Barta's bound for the XY model on a polyhedron of 8 triangles and 8 quadrilaterals

For 14 spins 1/2, H = Σ (−SᵢˣSⱼˣ − SᵢʸSⱼʸ) over 28 bonds: the path 1–2–…–14, 1–7, 1–9, 2–5, 2–10, 3–12, 4–6, 4–12, 4–13, 5–7, 6–14, 7–9, 8–14, 9–11, 10–12, 11–14. Bound the lowest energy E with total Sᶻ = 0, and the step from E to the lowest energy with Sᶻ = 1.

Bounds are rounded outwards (lower ones down, upper ones up) unless marked “about”, and the stars' minima are rounded down. Errors and the step's range come from the printed bounds.

Every exchange element is −1/2, though the graph has odd loops, so E ≥ min Hψ/ψ for any ψ > 0 on the 3432 configurations with 7 spins down. If a counts antiparallel bonds, ψ = 1 has Hψ/ψ = −0.5a. As a is at most 22 and averages 28×2×7×7/(14×13) = 196/13, −11 ≤ E ≤ −7.538.

Take ψ = tᵃ with t = 1.11. Exchanging an antiparallel bond's spins adds −½t^(the change in a) to the diagonal energy. The worst configuration at each a:
a | configurations | down spins of the worst | Hψ/ψ
22 | 8 | {1,3,5,6,8,10,13} | −½(1 + 5t⁻² + 8t⁻³ + 5t⁻⁴ + 2t⁻⁵ + t⁻⁶) ≥ −7.962
21 | 8 | {1,3,5,6,8,10,11} | −½(4t⁻¹ + 4t⁻² + 5t⁻³ + 6t⁻⁴ + 2t⁻⁵) ≥ −7.823
20 | 68 | {1,2,4,6,8,11,12} | −½(4 + 4t⁻¹ + 10t⁻² + 2t⁻³) ≥ −8.592
19 | 128 | {1,2,4,6,8,10,11} | −½(2t + 3 + 3t⁻¹ + 7t⁻² + 3t⁻³ + t⁻⁴) ≥ −8.229
18 | 304 | {2,4,6,8,9,10,13} | −½(t² + 2t + 6 + 6t⁻¹ + 3t⁻²) ≥ −8.647
17 | 456 | {1,4,6,7,8,10,12} | −½(t² + 4t + 8 + t⁻¹ + 2t⁻² + t⁻³) ≥ −8.464
16 | 500 | {2,4,5,8,9,10,13} | −½(2t² + 8t + 6) ≥ −8.673
15 | 600 | {3,4,6…10} | −½(2t³ + 4t² + 2t + 5 + 2t⁻¹) ≥ −8.343
14 | 580 | {2,5,7,8,9,10,13} | −½(6t³ + 2t² + 4 + 2t⁻¹) ≥ −8.236
13 | 328 | {1,3,4,7,8,9,12} | −½(t⁵ + 6t³ + 4t + 2) ≥ −8.166
12 | 192 | {1,3,4,6,7,8,9} | −½(2t⁵ + 3t³ + 4t² + t + 1 + t⁻¹) ≥ −7.707
11 | 152 | {3…9} | −½(5t⁴ + 3t³ + t² + t + 1) ≥ −7.518
10 | 68 | {2…8} | −½(6t⁴ + 2t² + 2t) ≥ −6.897
9 | 24 | {1,2,3,5,7,8,9} | −½(3t⁵ + 2t⁴ + 2t³ + 2t²) ≥ −6.646
8 | 16 | {1…7} | −½(2t⁶ + 6t⁴) ≥ −6.425
So E ≥ −8.673. Raising t worsens the row a = 16, and lowering it a = 18. Numerically, those values of a hold 16% and 16% of the true state's weight.

For comparison, a star of d bonds with Sᶻ = m has its lowest level at −Δ/4 − ½√((d+1)²/4 + (Δ² − 1)m²) if |m| ≤ (d − 1)/2, where Δ = 0 is the zz coupling. Its polarized states, at Δd/4, lie higher. H is half the sum of the stars of 3, 4 and 5 bonds around every site, with the minima −4/4, −½√(2.5² − 1×0.5²) and −6/4, so E ≥ ½(−4×1 − 6×1.225 − 4×1.5) = −8.675.

The eigenvector certifies −7.93735 ≤ E ≤ −7.93734. Barta's and Rayleigh's bounds, each optimized, with parameters counted after symmetry and errors relative to that upper end:
  tᵃ (1 parameter): −8.654 (9.0%) and −7.899 (0.48%)
  a factor per bond (6 parameters): −8.442 (6.4%) and −7.906 (0.39%)
  + pairs at distance 2 (15 parameters): −8.096 (2.0%) and −7.9347 (0.033%)
  + all pairs (17 parameters): −8.055 (1.5%) and −7.9358 (0.019%)
Rayleigh's best t is about 1.141, and at its unrounded value Barta's bound is about −8.9.

With 6 spins down, such functions give [−7.907, −7.7726]. So by them alone the step lies between −7.907 + 7.9358 = 0.0288 and −7.7726 + 8.055 = 0.2824. That sector's eigenvector certifies [−7.77422, −7.77421], and the two eigenvectors narrow the difference to [0.16312, 0.16314].